The vorticity at which a superconducting ring nucleates in a non-uniform field

The linearized Ginzburg–Landau operator H = (−i∇ − A)² acts on the continuum ring 1/2 < r < 1, with ψ = 0 at r = 1/2 and ∂ψ/∂r = −2ψ at r = 1. The field is B = −4 + 4r², in the hole too, so A_φ = −2r + r³. Which angular factor e^(imφ) has the lowest level E, and what is E?

Bounds are rounded outwards (lower ones down, upper ones up). Gaps come from the printed numbers.

The enclosed flux is Φ = −2r² + r⁴ quanta, and sector m has the potential (m − Φ)²/r². Since −1 ≤ Φ ≤ −0.4375, any m < −1 or m > 0 has a higher potential everywhere than the nearer of those two, and can't be lowest. Put r = 1/2 + ½x and call the radial function f(x). For f > 0 obeying the boundary conditions, a sector's lowest level lies within the range of Hf/f (Barta). When its numerator and denominator are expanded in x^j(1 − x)^(n − j), with n the larger degree, Hf/f is a weighted mean of the ratios of their coefficients. Numerical solutions suggest separating the sectors at 15.4.

m = −1: Hf = [−(256 + 512x + 256x²)f″ − (256 + 256x)f′ + (81 − 216x + 108x² + 120x³ − 74x⁴ − 40x⁵ + 12x⁶ + 8x⁷ + x⁸)f]/(64 + 128x + 64x²), with f′(1) = −f(1).
  f = x(26 − 13x − 6x² + x³ + x⁴), f′ = 26 − 26x − 18x² + 4x³ + 5x⁴,
  Hf/f = (24634 + 26611x + 6666x² − 12523x³ − 10667x⁴ − 906x⁵ + 1504x⁶ + 338x⁷ − 264x⁸ − 89x⁹ + 14x¹⁰ + 9x¹¹ + x¹²)/(1664 + 2496x − 384x² − 1536x³ − 192x⁴ + 192x⁵ + 64x⁶).
The ratios are 24634/1664 ≈ 14.80, 322219/22464 ≈ 14.34, 1925231/136896 ≈ 14.06, 6937222/497984 ≈ 13.93, 16761241/1204224 ≈ 13.92, 28554608/2038848 ≈ 14.01, 35100512/2477056 ≈ 14.17, 31299328/2174400 ≈ 14.39, 20043008/1367424 ≈ 14.66, 8961536/600064 ≈ 14.93, 2644992/174144 ≈ 15.19, 460032/29952 ≈ 15.36, 35328/2304 ≈ 15.33, all below 15.4.

m = 0: Hf = [−(256 + 256x)f″ − 256f′ + (49 + 119x + 53x² − 61x³ − 45x⁴ + 5x⁵ + 7x⁶ + x⁷)f]/(64 + 64x).
  f = x(44 − 22x − 13x² + 6x³), f′ = 44 − 44x − 39x² + 24x³,
  Hf/f = (44652 + 15678x − 25499x² − 5103x³ − 613x⁴ + 2321x⁵ + 417x⁶ − 445x⁷ − 83x⁸ + 29x⁹ + 6x¹⁰)/(2816 + 1408x − 2240x² − 448x³ + 384x⁴).
The ratios are 44652/2816 ≈ 15.86, 462198/29568 ≈ 15.63, 2124943/137152 ≈ 15.49, 5713553/370240 ≈ 15.43, 9943566/644160 ≈ 15.44, 11691268/754496 ≈ 15.50, 9391640/602048 ≈ 15.60, 5080816/322752 ≈ 15.74, 1767712/111040 ≈ 15.92, 356032/22080 ≈ 16.12, 31360/1920 ≈ 16.33, all above 15.4.

So the ground state has m = −1. Polynomials fitted to flatten Hf/f about the numerical energies, checked exactly, for it and for m = 0, which lies about 1.07 higher:
degree | E ≥ | E ≤ | m = 0 level ≥ | ≤ | E's gap/splitting | seconds
3 | 11.5 | 20.7 | 11.7 | 21.7 | 8.6 | 0.005
4 | 14.3 | 16.2 | 15.67 | 16.13 | 1.8 | 0.01
6 | 14.66 | 14.80 | 15.783 | 15.815 | 0.13 | 0.02
8 | 14.7254 | 14.7302 | 15.79896 | 15.79932 | 0.0045 | 0.03
11 | 14.727737 | 14.727785 | 15.7991319 | 15.7991368 | 4.5e-5 | 0.04
15 | 14.727760928 | 14.727761003 | 15.7991343212 | 15.7991343270 | 7.0e-8 | 0.06

The candidate sectors' lowest levels are about 14.728 (m = −1) and 15.799 (m = 0).

The lowest sector as B is scaled:
factor | m | lower | upper
0.3 | 0 | 14.7745 | 14.7746
0.55 | 0 | 15.0138 | 15.0139
0.85 | −1 | 14.8022 | 14.8023
1 | −1 | 14.7277 | 14.7278
1.1 | −1 | 14.7062 | 14.7063
So E is lower at factor 0.85 than at 0.55, although the field is stronger.